An acceptor in a cubic valence band without spin–orbit coupling

The Luttinger parameters are γ₁ = 1, γ₂ = 0.3 and γ₃ = 0.2. With spin-1 matrices J, in effective atomic units, H = 1.1p² − 0.9Σ_a p_a²J_a² − 0.6Σ_(a<b) p_ap_b(J_aJ_b + J_bJ_a) − 1/r. Enclose E, the lowest level with F_z = L_z + J_z ≡ 1 mod 4 and odd parity, in the 3D continuum.

Bounds, including intermediate ones, are rounded outwards (lower ones down, upper ones up); even an exact value may get a small safety margin. Gaps and percentages come from the printed numbers.

The bands' inverse masses are 0.4 and 2.2 along [001], and 0.6 and 1.8 along [111]. The kinetic energy is ½p·Gp for a 9×9 matrix G, whose symmetric choice has eigenvalues −0.2 (×3), 1 (×3), 1.6 (×2) and 3.4. The momenta commute, so 0.6iε_abc J_c can be added to G_ab for free, which makes them 0.4 (×6), 1 (×2) and 4.6.

The kinetic energy is at least 0.1995p², and the sector's lowest Coulomb level has n = 2, so E ≥ −1/(2·0.399·2²) ≥ −0.3133. From above, the trial function r e^(−λr) with nℓ, m, spin = 2p, 0, 1 has ⟨H⟩ = 0.38λ² − 0.5λ, and λ = 0.66 gives E ≤ −0.1644.

To prove E ≥ ε, show that H − ε has no negative eigenvalue. For a share t of the kinetic energy, write H − ε = [t(p² + λ²)/2 − 1/r] + W. The bracket is diagonal in the Sturmians, which are Coulomb functions with the common exponent λ and ⟨1/r⟩ = 1. Its entries are tλn − 1, with n = radial nodes + ℓ + 1, so only the first few are negative. W is a sum of squares ‖Xψ‖². Projecting each Xψ on a few Sturmians can only lower it, and leaves a finite matrix (Bazley–Fox).

Now every square is projected on n ≤ N + 1 and ℓ ≤ max ℓ + 1. The upper bound is Rayleigh–Ritz's on n ≤ N, with its own λ, and both are checked in interval arithmetic.
N | max ℓ | functions | λ | t | lower | upper | gap/binding | seconds, given λ
2 | 1 | 2 | 1.2 | 0.36 | −0.264 | −0.240 | 0.096 | 0.1
3 | 2 | 4 | 1.1 | 0.39 | −0.2598 | −0.240 | 0.079 | 0.2
4 | 3 | 11 | 1.5 | 0.22 | −0.2531 | −0.2472 | 0.024 | 0.2
6 | 5 | 33 | 1.5 | 0.22 | −0.25111 | −0.25036 | 0.0030 | 0.2
8 | 6 | 63 | 1.5 | 0.22 | −0.25091 | −0.25062 | 0.0012 | 0.2
11 | 7 | 152 | 2 | 0.12 | −0.250771 | −0.250717 | 2.2e-4 | 0.2
15 | 8 | 256 | 2 | 0.12 | −0.250759 | −0.250723 | 1.4e-4 | 0.4
21 | 9 | 580 | 2.5 | 0.08 | −0.2507478 | −0.2507462 | 6.4e-6 | 2
24 | 10 | 700 | 2.5 | 0.08 | −0.2507478 | −0.2507463 | 6.0e-6 | 3
The binding energy obeys 0.2507463 ≤ −E ≤ 0.2507478, and relative gaps use its lower end. The earlier lower bound falls short of the best upper one by 25% (G's least eigenvalue).

At N = 15 and ε = −0.250759, W = ½p·(G − 0.12)p + 0.010759.

Keeping only the lowest angular momenta, at N = 15 and the same λ, with t searched afresh:
max ℓ | its weight in ψ at N = 24 (uncertified) | lower | upper
1 | 0.9763 | −0.268 | −0.240
3 | 0.0194 | −0.2525 | −0.2474
5 | 0.0042 | −0.250844 | −0.250650

The best Ritz function's moments (uncertified), with the first trial's in brackets, are ⟨1/r⟩ ≈ 0.501 (0.330), ⟨r⟩ ≈ 2.51 (3.79), ⟨p²⟩ ≈ 1.04 (0.436), ⟨J_z⟩ ≈ 0.484 (1.00) and ⟨J_z²⟩ ≈ 0.500 (1.00).

Other levels, bounded the same way:
sector | level | lower | upper | level − E ≥ | ≤
F_z ≡ 1 mod 4, even | 1 | −0.72836 | −0.72803 | −0.47762 | −0.47728
F_z ≡ 0 mod 4, even | 1 | −0.72836 | −0.72803 | −0.47762 | −0.47728
F_z ≡ 0 mod 4, odd | 1 | −0.25076 | −0.25072 | −0.00002 | 0.00003

Varying a factor on γ₂ and γ₃:
factor | binding at least | at most
0.3 | 0.14630 | 0.14631
0.6 | 0.17720 | 0.17722
0.9 | 0.22666 | 0.22667
1 | 0.25074 | 0.25075